A two-dimensional donor at the focus of a hard ellipse

Let r₁ and r₂ be the distances from z = −1 and z = 1 on the axis. An electron is kept to r₁ + r₂ < 4, with ψ = 0 on the boundary and H = −½∇² − 1/r₂, in effective atomic units. Enclose E, the lowest level that is odd in y, in the continuum (y, z) plane.

Bounds are rounded outwards (lower ones down, upper ones up), as are the least and greatest ratios before they are added. Gaps come from the printed numbers.

Removing the wall gives E ≥ −2/9. The disc of radius 1 about the nucleus fits inside, so a local-energy bound in it gives E ≤ 5.243. The disc of radius 3 contains the cavity, so a local-energy bound in it gives E ≥ 0.0798.

With ξ, η = (r₁ ± r₂)/2 and ψ = y f(ξ)g(η), 2r₁r₂(H − ε)ψ/ψ = α(ξ) + β(η), where
  αf = (1 − ξ²)f″ − 3ξf′ − (2εξ² + 2ξ)f,
  βg = (η² − 1)g″ + 3ηg′ + (2εη² − 2η)g.
For positive f and g that vanish at the wall, min α + min β ≥ 0 proves E ≥ ε, and max α + max β ≤ 0 proves E ≤ ε, since (H − ε)ψ/ψ then has one sign (Barta). Put ξ = 1 + t in f and η = 1 − 2t in g, with derivatives in t from now on. When a quotient's numerator and denominator are expanded in t^j(1 − t)^(n − j), it is a weighted mean of the ratios of their coefficients.

At ε = 1.32:
  αf = −(2t + t²)f″ − (3 + 3t)f′ − (4.64 + 7.28t + 2.64t²)f, and a finite α needs f″(1) = −2f′(1),
  f = (1 − t)(16 − 7t − 2t² + t³) = 16 − 23t + 5t² + 3t³ − t⁴,
  α = (−5.24 + 4t + 3t² + 4.4t³ − 2t⁴ − 2.64t⁵)/(16 − 7t − 2t² + t³),
  with ratios −5.24/16 ≈ −0.328, −22.2/73 ≈ −0.304, −33.4/130 ≈ −0.257, −15/113 ≈ −0.133, 5.6/48 ≈ 0.117, 1.52/8 ≈ 0.190.
  βg = −(t − t²)g″ − (1.5 − 3t)g′ + (0.64 − 6.56t + 10.56t²)g,
  g = 12 + 2t − 14t² − t³ + 7t⁴ − 2t⁵,
  β = (4.68 − 1.44t + 3.14t² − 28.68t³ + 86.2t⁴ − 127.76t⁵ + 87.04t⁶ − 21.12t⁷)/(12 + 2t − 14t² − t³ + 7t⁴ − 2t⁵),
  with ratios 4.68/12 ≈ 0.390, 31.32/86 ≈ 0.364, 92.78/250 ≈ 0.371, 129.22/379 ≈ 0.341, 137.88/323 ≈ 0.427, 66.84/155 ≈ 0.431, 15.22/39 ≈ 0.390, 2.06/4 ≈ 0.515.
Since −0.33 + 0.34 > 0, E ≥ 1.32.

At ε = 1.41:
  αf = −(2t + t²)f″ − (3 + 3t)f′ − (4.82 + 7.64t + 2.82t²)f,
  f = (1 − t)(12 − 5t − 2t² + t³) = 12 − 17t + 3t² + 3t³ − t⁴,
  α = (−6.84 + 4.42t − t² + 0.56t³ − 2t⁴ − 2.82t⁵)/(12 − 5t − 2t² + t³),
  with ratios −6.84/12 ≈ −0.5700, −29.78/55 ≈ −0.5415, −51.72/98 ≈ −0.5278, −44.32/85 ≈ −0.5214, −20.4/36 ≈ −0.5667, −7.68/6 ≈ −1.2800.
  βg = −(t − t²)g″ − (1.5 − 3t)g′ + (0.82 − 7.28t + 11.28t²)g,
  g = 9 + 3t − 12t² − 2t³ + 7t⁴ − 2t⁵,
  β = (2.88 + 5.94t − 5.16t² − 36.44t³ + 107.94t⁴ − 145.16t⁵ + 93.52t⁶ − 22.56t⁷)/(9 + 3t − 12t² − 2t³ + 7t⁴ − 2t⁵),
  with ratios 2.88/9 ≈ 0.3200, 26.1/66 ≈ 0.3955, 90.96/195 ≈ 0.4665, 127.66/298 ≈ 0.4284, 130.18/254 ≈ 0.5125, 58/121 ≈ 0.4793, 11.26/30 ≈ 0.3753, 0.96/3 ≈ 0.3200.
Since −0.521 + 0.513 < 0, E ≤ 1.41.

Polynomials fitted to flatten α and β do better, and are checked exactly. Numerical solutions guide the fits and each ε. The ranges are taken at ε ≈ E, and gaps are relative to the rise 1.59 above the free level.
degree | range of α | range of β | lower | upper | relative gap | seconds
2 | 2.6 | 1.1 | 1.1 | 2.5 | 0.88 | 0.1
3 | 0.80 | 0.10 | 1.22 | 1.63 | 0.26 | 0.2
4 | 0.052 | 0.045 | 1.349 | 1.383 | 0.021 | 0.1
6 | 3.4e-4 | 8.9e-4 | 1.36540 | 1.36584 | 2.8e-4 | 0.1
8 | 1.1e-6 | 9.6e-6 | 1.3656190 | 1.3656229 | 2.5e-6 | 0.2
11 | 6.4e-11 | 1.2e-9 | 1.36562094571 | 1.36562094615 | 2.8e-10 | 0.1
α and β approach the separation constants −0.4061 and 0.4061 (uncertified).

Varying the wall's ξ:
wall's ξ | lower | upper
1.7 | 2.54477 | 2.54478
2 | 1.36562 | 1.36563
2.4 | 0.64504 | 0.64505
2.8 | 0.29509 | 0.29510